Weighted cluster bounds for the Hubbard model on a two-dimensional net with four-rings, 8-rings and three sites per cell at n = 1

Spin-½ electrons move on an infinite two-dimensional lattice with sites A, B and C in each cell. Each cell's bonds, with the far end's cell offset in brackets, are of three types:
  α: A–B
  β: B–C, B–C(1,1)
  γ: A–B(0,1), B–A(0,1)
Coordination numbers are 3 for A, 5 for B, and 2 for C.

  H = −Σ_bonds t T_ij + Σ_sites (U/2) q_i²,

with T_ij = Σ_σ (c†_iσ c_jσ + h.c.) and q_i = n_i − 1. Here t = 1 and U = 5. There is n = 1 electron per site, and e is the ground-state energy per site. How well do clusters of 2 to 8 sites, and stars, bound e from below?

Bounds are rounded outwards (lower ones down, upper ones up), and levels are rounded down unless marked “about”. Unless stated otherwise, gaps and percentages come from the printed numbers.

Single bonds. Sharing each site's terms equally among its bonds writes H as a sum of two-site operators h.
  α, 1 per cell (1 = A, 2 = B): h = −T_12 + (5/6) q_1² + 0.5 q_2². With N = 0 to 4 electrons the lowest levels are 4/3, 2/3 − (1/6)√37 ≥ −0.3472, 2/3 − (2/3)√10 ≥ −1.4416, 2/3 − (1/6)√37 ≥ −0.3472 and 4/3.
  β, 2 per cell (1 = B, 2 = C): h = −T_12 + 0.5 q_1² + 1.25 q_2². The levels are 1.75, 0.875 − 0.125√73 ≥ −0.1931, 0.875 − 0.125√305 ≥ −1.3081, 0.875 − 0.125√73 ≥ −0.1931 and 1.75.
  γ, 2 per cell (1 = A, 2 = B): the same h as α.
The minima add, so e ≥ [−1.4416 + 2 × (−1.3081) + 2 × (−1.4416)]/3 ≥ −2.3137.

Stars. Give each site its own terms and half of each of its bonds. Its neighbours then enter through a single orbital 2, with hopping ½√(Σt²).
  A: Σt² = 3 × 1², so h = −√0.75 T_12 + 2.5 q_1², with lowest levels 2.5, 1.25 − 0.25√37 ≥ −0.2707, 1.25 − 0.25√73 ≥ −0.8861, 1.25 − 0.25√37 ≥ −0.2707 and 2.5 for N = 0 to 4.
  B: Σt² = 5 × 1², so h = −√1.25 T_12 + 2.5 q_1², with lowest levels 2.5, 1.25 − 0.75√5 ≥ −0.4271, 1.25 − 0.25√105 ≥ −1.3118, 1.25 − 0.75√5 ≥ −0.4271 and 2.5 for N = 0 to 4.
  C: Σt² = 2 × 1², so h = −√0.5 T_12 + 2.5 q_1², with lowest levels 2.5, 1.25 − 0.25√33 ≥ −0.1862, 1.25 − 0.25√57 ≥ −0.6375, 1.25 − 0.25√33 ≥ −0.1862 and 2.5 for N = 0 to 4.
So e ≥ [−0.8861 − 1.3118 − 0.6375]/3 ≥ −0.9452.

Upper bounds come from trial states. Uncorrelated sites, filled at random so as to minimize just the on-site terms, have energy 0. A Hartree–Fock state (local spins up to 0.43, a net spin of 0.17 per site) gives e ≤ −0.5869. Separate strips holding 9/10 of the bonds, in matrix-product states of bond dimension 120, give e ≤ −0.5815. A gap is the distance from a lower bound to −0.5869, relative to the energy 0.5869 gained over the uncorrelated sites.

Anderson's clusters. Averaging a ground state over the lattice's symmetries keeps its energy and gives equivalent terms equal means. So if a cluster operator h has the same total coefficient, for each type of term, as one cell of H, then 3e = ⟨h⟩, which is at least the lowest level λ of h over all sectors of particle number and Sᶻ. Particle–hole symmetry makes a chemical potential unnecessary. A cluster's means refer to the lowest state of h, or to a mixture if there are several. Several clusters (I, II, …) may share h, and then their λ add. In equal sharing, each of them counts once for every symmetric copy that it has per cell. The table gives the lower bound on e when each total is shared equally, and when the shares are optimized. Sites are named by position, so B10 is site B of cell (1,0).
row | sites | shape | bonds | largest sector | equal weights | optimized | gap | seconds
(a) | A00 B00 C00; A00 B00 A01 | path; path | 1α 1β; 1α 1γ | 9 | −1.9336 | −1.7681 | 201% | 0.1
(b) | A00 B00 B01; B00 B11 C11 | path; path | 1α 1γ; 2β | 9 | −1.5350 | −1.4768 | 152% | <0.1
(c) | A00 B00 C00 A01 | star | 1α 1β 1γ | 36 | −1.2762 | −1.2221 | 108% | <0.1
(d) | A00 B00 C00 B01 | path | 1α 1β 1γ | 36 | −1.7630 | −1.7629 | 200% | <0.1
(e) | A00 B00 C00 A01 B01 | 4-ring, one dangling site | 2α 1β 2γ | 100 | −1.3698 | −1.1683 | 99% | <0.1
(f) | B00 A01 B01 C01 B02 | tree | 1α 1β 2γ | 100 | −1.4520 | −1.4193 | 142% | <0.1
(g) | A00 B00 C00 A01 B01 C01 | 4-ring, two dangling sites | 2α 2β 2γ | 400 | −1.1448 | −1.1448 | 95% | <0.1
(h) | A00 A01 B01 C01 A02 C12 | star | 1α 2β 2γ | 400 | −0.8962 | −0.8962 | 53% | 0.1
(i) | A00 B00 A01 B01 C01 A02 B02 | two 4-rings, one dangling site | 3α 1β 4γ | 1225 | −1.2900 | −1.0176 | 73% | 0.9
(j) | A00 A01 B01 C01 A02 B12 C12 | tree | 1α 3β 2γ | 1225 | −1.0793 | −0.8641 | 47% | 1
(k) | A00 B00 A01 B01 C01 A02 B02 C12 | two 4-rings, two dangling sites | 3α 2β 4γ | 4900 | −1.0202 | −0.8106 | 38% | 4
(l) | B00 A10 A11 B11 C11 A12 B22 C22 | tree | 1α 4β 2γ | 4900 | −1.1584 | −0.8561 | 46% | 3
With equal weights (d), (e), (f), (i), (j), (k) and (l) each lose to some smaller cluster. Optimized, (j) with 7 sites beats every equal-weight row. At equal size, optimized (h) beats (g) and (j) beats (i) despite having fewer bonds.

Number the sites as listed, from 1. Row (a) has bonds α 12, β 23 in I and α 12, γ 23 in II. Its optimized weights round to
  h on I = −0.5 T_12 − 2 T_23 − 0.01 q_1² + 1.26 q_2² + 2.5 q_3².
  h on II = −0.5 T_12 − 2 T_23 − 0.01 q_1² + 2.52 q_3² + 1.24 q_2².
With 0, 1, 2, … electrons the lowest levels are about 3.75, −0.25, −2.654, −2.651, −2.654, −0.25, 3.75 on I; 3.75, −0.25, −2.654, −2.652, −2.654, −0.25, 3.75 on II. The proved minima give e ≥ [−2.6536 − 2.6539]/3 ≥ −1.7692. A separate certificate, not shown, has less rounded coefficients, and its own minima over all particle numbers give −1.7681.

Row (c) has bonds α 12, β 23, γ 24. Its optimized weights round to
  h = −T_12 − 2 T_23 − 2 T_24 − 0.12 q_1² + 2.62 q_4² + 2.5 q_2² + 2.5 q_3².
The levels are about 7.50, 2.05, −2.13, −3.667, −3.666, −3.667, −2.13, 2.05, 7.50. The proved minimum gives e ≥ −3.6667/3 ≥ −1.2223. A separate certificate with less rounded coefficients gives −1.2221.

Row (e) has bonds α 12 45, β 23, γ 15 24. Its optimized weights round to
  h = −0.72 T_12 − 0.28 T_45 − 2 T_23 − 0.12 T_15 − 1.88 T_24 + 0.28 q_1² + 2.22 q_4² + 2.62 q_2² − 0.12 q_5² + 2.5 q_3².
The levels are about 7.50, 2.20, −1.78, −3.20, −3.510, −3.504, −3.510, −3.20, −1.78, 2.20, 7.50. The proved minimum gives e ≥ −3.5101/3 ≥ −1.1701. A separate certificate with less rounded coefficients gives −1.1683.

Row (k) has bonds α 12 34 67, β 45 48, γ 14 23 37 46. In its certificate, h is the sum over rows of the coefficient times the average of the operators.
operators | equal share | mean at equal shares (uncertified) | optimized coefficient, rounded
T_ij on α bonds, total −1:
  T_12, T_67 | 2/3 | 0.84 | −0.23
  T_34 | 1/3 | 0.21 | −0.77
T_ij on γ bonds, total −2:
  T_14, T_46 | 1/2 | 0.52 | −1.67
  T_23, T_37 | 1/2 | 1.08 | −0.33
q_i² on A, total 2.5:
  q_1², q_6² | 2/3 | 0.13 | 1.39
  q_3² | 1/3 | 0.24 | 1.11
q_i² on B, total 2.5:
  q_2², q_7² | 2/3 | 0.20 | −0.11
  q_4² | 1/3 | 0.36 | 2.61
The terms that leave no choice add −2(T_45 + T_48)/2 + 2.5(q_5² + q_8²)/2.
The levels are about 7.50, 3.52, 0.93, −0.13, −1.13, −1.82, −2.398, −2.432, −2.432, −2.432, −2.398, −1.82, −1.13, −0.13, 0.93, 3.52, 7.50. The proved minimum gives e ≥ −2.4320/3 ≥ −0.8107. A separate certificate with less rounded coefficients gives −0.8106. Equal weights let ⟨T_12⟩ exceed ⟨T_34⟩ by 0.63, and the optimum brings both to about 0.55.

Reweighting (k) gains 0.2096, or 48% of its gap at equal weights. By the unrounded bounds of separate runs, reweighting only T_ij gives 35% of that gain and only q_i² gives 21%.

The gap 0.2237 of (k) splits among the terms of H by the difference of their uncertified means:
term | coefficient per site | mean in the bound | in the best trial state | part of the gap
T_ij on α bonds | −1/3 | 0.547 | 0.568 | −0.007
T_ij on β bonds | −2/3 | 0.875 | 0.664 | 0.141
T_ij on γ bonds | −2/3 | 0.791 | 0.614 | 0.118
q_i² on A | 5/6 | 0.152 | 0.158 | 0.005
q_i² on B | 5/6 | 0.302 | 0.261 | −0.034
q_i² on C | 5/6 | 0.125 | 0.126 | 0.001

Result: −0.8106 ≤ e ≤ −0.5869, a gap of 38%. The lower bound comes from the separate certificate for row (k).